Three charges in a plane, odd under reflection: bounding the mean inverse distance of particle 2 from particle 3 from both sides by a moment bootstrap

Particles 1, 2 and 3 move in the xy plane with masses 1, 4 and 0.5 and charges −1, −1 and 1.5, and their centre of mass is at rest. The distances of 1 and 2 from 3 are a and b, and from each other u. Throughout, ∇² stands for Σ∇ᵢ²/mᵢ and ∇f·∇g for Σ∇ᵢf·∇ᵢg/mᵢ, summed over the moving particles. E is the lowest level with orbital angular momentum 0 whose spatial wave function is odd under y → −y. In units with ħ = 1, in which the Coulomb energy of unit charges at unit distance is 1,
  H = −∇²/2 + V, with V = −3/(2a) − 3/(2b) + 1/u.
Take it as known from a trial state that E ≤ −0.26535. The trial state's other means are not bounds, however. The task is to bound the mean inverse distance of particle 2 from particle 3 in the exact state, without a basis set.

The configurations are |a − b| ≤ u ≤ a + b. The cosines of the triangle's angles at 1, 2 and 3 are c₁ = (a² + u² − b²)/(2au), c₂ = (b² + u² − a²)/(2bu) and c = (a² + b² − u²)/(2ab). The Cartesian coordinates x₁, y₁, x₂, y₂ are measured from 3. The lowest state is unique and has no nodes beyond those that its symmetry forces, so it is χ times a function of a, b and u, where χ = x₁y₂ − y₁x₂. As ∇²χ = 0, ∇²(χf) = χΔf, where Δf = ∇²f + 2∇χ·∇f/χ. Then
  |∇a|² = 3, |∇b|² = 9/4, |∇u|² = 5/4, ∇a·∇b = 2c, ∇a·∇u = c₁, ∇b·∇u = c₂/4, Δa = 9/a, Δb = 27/(4b), Δu = 15/(4u).
The quantity to bound is the mean of O = 1/b. In the trial state, which comes from a large variational calculation, this mean is about 0.28 (computed).

Let ψ be the lowest state, ⟨X⟩ the mean of X with weight |ψ|², and g = ∇ ln(ψ/χ). For any function f, ⟨f(H − E)⟩ = 0, which after integrating by parts reads
  ⟨f|g|²/2 + f(V − E) − Δf/4⟩ = 0.
For any vector field Y, integrating by parts gives
  ⟨Y·g + div Y/2⟩ = 0,
where div includes the weight |χ|², so that div(h∇v) = ∇h·∇v + hΔv. Here Y and ∇f must stay bounded near the charges, have no jumps, and grow at most like a power, so that no boundary term is left. The bootstrap keeps a few of these identities, forgets that they come from a wave function, and allows any probability distribution of the configuration and of g that satisfies them. The bound is the most extreme mean of any allowed distribution. An identity that this distribution already satisfies can't improve it alone. One that it violates may not either, if other distributions tie with it. To prove a bound, add the identities with multipliers, so that f and Y become sums, and κ multiplies the virial theorem, ⟨|g|²/2 − V′/2⟩ = 0, where V′ is the derivative of V with respect to a dilation, which multiplies each term by its degree in length. Completing the square in g gives
  ⟨f(V − E) − κV′/2 − Δf/4 + div Y/2 − |Y|²/(2(f + κ))⟩ ≤ 0, provided that f ≥ 0 and f + κ ≥ 0.
As f ≥ 0, this stays true with E raised to −0.26535. Call the function in these brackets U. Then if O + U ≥ C everywhere, ⟨O⟩ ≥ C, and if O − U ≤ C everywhere, ⟨O⟩ ≤ C. “Proved” means that this was verified rigorously for all configurations by Bernstein subdivision. Proved bounds are rounded outwards. Limits are for ε → 0⁺, and a vanishing probability can still add to a mean that is large there. The distributions are rounded, so they meet even the kept identities only to within about 3% of their terms.

Each round scans a list of 26 simple identities for single additions, taking each f with its matching Y. It also looks for groups, by adding all the identities up to some degree and, if they gain, dropping the least useful in turn. It sets aside additions that gain too little, are numerically doubtful, or would bring more than 8 new identities or 18 in all. Of the rest it keeps the one with the largest estimate of ln(old gap/new gap)/(n + 1), even if another has a better bound. Here n is the number of identities added, and the gap is to the trial state's mean of O. Any other additions shown are picked afterwards, and only if their bounds are worse and don't nearly tie. The tests on the distributions also come afterwards, and play no part in the choice.

First the lower bound. Start with (1), (2) and (3):
  (1) f = 1: ⟨|g|²⟩/2 − 3⟨1/a⟩/2 − 3⟨1/b⟩/2 + ⟨1/u⟩ − E = 0.
  (2) Y = ∇a: ⟨∇a·g⟩ + 9⟨1/a⟩/2 = 0.
  (3) Y = ∇b: ⟨∇b·g⟩ + 27⟨1/b⟩/8 = 0.
With f = 0.66 and Y = 0.22∇a, ⟨O⟩ ≥ 0.06 is proved.

Round 1. Some of the candidate identities:
  (4) f = u: ⟨u|g|²⟩/2 − 15⟨1/u⟩/16 + 1 − 3⟨u/a⟩/2 − 3⟨u/b⟩/2 − E⟨u⟩ = 0.
  (5) Y = u∇a: ⟨u∇a·g⟩ + 9⟨u/a⟩/2 + ⟨c₁⟩/2 = 0.
  (6) f = b: ⟨b|g|²⟩/2 − 27⟨1/b⟩/16 − 3/2 − 3⟨b/a⟩/2 + ⟨b/u⟩ − E⟨b⟩ = 0.
  (7) Y = b∇a: ⟨b∇a·g⟩ + 9⟨b/a⟩/2 + ⟨c⟩ = 0.
  (8) Y = a∇b: ⟨a∇b·g⟩ + 27⟨a/b⟩/8 + ⟨c⟩ = 0.
  (9) Y = a∇a: ⟨a∇a·g⟩ + 6 = 0.
  (10) f = a: ⟨a|g|²⟩/2 − 9⟨1/a⟩/4 − 3/2 − 3⟨a/b⟩/2 + ⟨a/u⟩ − E⟨a⟩ = 0.
  (11) Y = ∇u: ⟨∇u·g⟩ + 15⟨1/u⟩/8 = 0.
  (12) Y = b∇b: ⟨b∇b·g⟩ + 9/2 = 0.
Adding identities to those kept so far would give (computed):
  (8), (9) and (10): no gain (meaning under about 1% of what is left to gain)
  (11): no gain
  (6), (7) and (12): no gain
  (4), (5), (6), (7), (8) and (9): ⟨O⟩ ≥ 0.170
Keep (4), (5), (6), (7), (8) and (9). Leaving one of them out would give, for example (computed):
  (4), (5), (6), (7) and (8) alone: ⟨O⟩ ≥ 0.094
  (4), (5), (6), (8) and (9) alone: ⟨O⟩ ≥ 0.129
With f = 0.6 + 0.1b + 0.0675u and Y = (0.2 − 0.026a + 0.04b + 0.023u)∇a + (0.15 + 0.03a)∇b, ⟨O⟩ ≥ 0.167 is proved.
The allowed distribution with the smallest ⟨O⟩ is about this one (computed), which no wave function has:
  probability 0.53 at a = 4, b = 5, u = 7 (102° apart as seen from 3), with g = −0.291∇a − 0.172∇b
  probability 0.26 at a = 16.9, b = 5.3, u = 12.4 (27° apart as seen from 3), with g = −0.131∇a − 0.334∇b
  probability 0.21 at a = 3.9, b = 13.2, u = 9.3 (in line on the same side of 3), with g = −0.33∇a − 0.105∇b
  probability ε at a = 1/ε, b = 2, u = 1/ε + 2 (particle 1 far away, in line on opposite sides of 3), with g = 0.044∇a − 0.444∇b
  probability 0.066ε at a = 1/ε, b = 0.8, u = 1/ε + 0.8 (particle 1 far away, in line on opposite sides of 3), with g = 0.044∇a − 0.444∇b
  probability 0.0075ε² at a = ε², b = ε + ε², u = ε (both at 3, in line on the same side of 3), with g = −0.333∇a − 0.25∇b

Round 2. Some of the candidate identities, tested on this distribution with E = −0.26535:
  (11) as above.
    Here the left side is −0.082 + 0.224 ≈ 0.142.
  (13) Y = u∇b: ⟨u∇b·g⟩ + 27⟨u/b⟩/8 + ⟨c₂⟩/8 = 0.
    Here the left side is −7.09 + 7.02 + 0.06 ≈ −0.01.
  (14) Y = u∇u: ⟨u∇u·g⟩ + 5/2 = 0.
    Here the left side is −0.58 + 2.50 ≈ 1.92.
  (15) Y = a∇u: ⟨a∇u·g⟩ + 15⟨a/u⟩/8 + ⟨c₁⟩/2 = 0.
    Here the left side is −0.61 + 1.40 + 0.21 ≈ 1.00.
  (16) The virial theorem, from ⟨[H, G]⟩ = 0 for the generator G of dilations: ⟨|g|²⟩/2 − 3⟨1/a⟩/4 − 3⟨1/b⟩/4 + ⟨1/u⟩/2 = 0.
    Here the left side is 0.185 − 0.157 − 0.128 + 0.060 ≈ −0.040.
  (17) Y = b∇u: ⟨b∇u·g⟩ + 15⟨b/u⟩/8 + ⟨c₂⟩/8 = 0.
    Here the left side is 0.11 + 1.48 + 0.06 ≈ 1.65.
Adding identities to those kept so far would give (computed):
  (11), (13), (14), (15) and (16): ⟨O⟩ ≥ 0.220
  (16): ⟨O⟩ ≥ 0.184
  (15): ⟨O⟩ ≥ 0.175
  (14): ⟨O⟩ ≥ 0.185
  (17): ⟨O⟩ ≥ 0.178
Keep (11), (13), (14), (15) and (16). Leaving one of them out would give, for example (computed):
  (11), (13), (14) and (16) alone: ⟨O⟩ ≥ 0.206
  (11), (13), (14) and (15) alone: ⟨O⟩ ≥ 0.210
With f = 0.78 + 0.109b + 0.1642u, Y = (0.18 − 0.04a + 0.05b + 0.043u)∇a + (0.06 + 0.033a + 0.04u)∇b + (−0.17 − 0.04a + 0.076u)∇u and κ = −0.6, ⟨O⟩ ≥ 0.217 is proved.

Round 3. Some of the candidate identities:
  (18) f = au: ⟨au|g|²⟩/2 − 15⟨a/u⟩/16 − 9⟨u/a⟩/4 + ⟨a⟩ − 3⟨au/b⟩/2 − 3⟨u⟩/2 − ⟨c₁⟩/2 − E⟨au⟩ = 0.
  (19) Y = au∇b: ⟨au∇b·g⟩ + 27⟨au/b⟩/8 + ⟨ac₂⟩/8 + ⟨uc⟩ = 0.
  (20) f = ab: ⟨ab|g|²⟩/2 − 27⟨a/b⟩/16 − 9⟨b/a⟩/4 − 3⟨a⟩/2 + ⟨ab/u⟩ − 3⟨b⟩/2 − ⟨c⟩ − E⟨ab⟩ = 0.
Adding identities to those kept so far would give (computed):
  (12): ⟨O⟩ ≥ 0.222
  (17): ⟨O⟩ ≥ 0.221
  (10): ⟨O⟩ ≥ 0.221
  (10), (18), (19) and (20): ⟨O⟩ ≥ 0.237
Keep (10), (18), (19) and (20). Leaving one of them out would give, for example (computed):
  (10), (18) and (19) alone: ⟨O⟩ ≥ 0.234
  (18), (19) and (20) alone: ⟨O⟩ ≥ 0.234
With f = 1.05 − 0.03a + 0.086b + 0.166u + 0.0004ab + 0.00206au, Y = (0.235 − 0.0405a + 0.05b + 0.037u)∇a + (0.09 + 0.03a + 0.032u + 0.001au)∇b + (−0.26 − 0.02a + 0.074u)∇u and κ = −0.7, ⟨O⟩ ≥ 0.235 is proved.

Now the upper bound. Start with (1), (2) and (3).
With f = 0.45 and Y = 0.15∇a + 0.5∇b, ⟨O⟩ ≤ 0.92 is proved.

Round 1. Some of the candidate identities:
  (21) Y = au∇a: ⟨au∇a·g⟩ + 6⟨u⟩ + ⟨ac₁⟩/2 = 0.
Adding identities to those kept so far would give (computed):
  (18), (19) and (21): no gain
  (11): no gain
  (8), (9) and (10): no gain
  (16): ⟨O⟩ ≤ 0.51
Keep (16). With f = 0.002, Y = 0.134∇a + 0.475∇b and κ = 0.8, ⟨O⟩ ≤ 0.51 is proved.

Round 2. Adding identities to those kept so far would give (computed):
  (8), (9) and (10): no gain
  (4), (5) and (13): no gain
  (11): no gain
  (4), (7), (8), (9), (10), (12), (13) and (14): ⟨O⟩ ≤ 0.351
Keep (4), (7), (8), (9), (10), (12), (13) and (14). Leaving one of them out would give, for example (computed):
  (4), (7), (8), (10), (12), (13) and (14) alone: ⟨O⟩ ≤ 0.362
  (4), (7), (9), (10), (12), (13) and (14) alone: ⟨O⟩ ≤ 0.465
With f = 0.122a + 0.1248u, Y = (0.21 − 0.005a + 0.0417b)∇a + (0.55 + 0.06a − 0.04b + 0.0497u)∇b + 0.034u∇u and κ = 0.8, ⟨O⟩ ≤ 0.353 is proved.
One more round was tried, but did not end in a better proved bound.

Together, 0.235 ≤ ⟨O⟩ ≤ 0.353.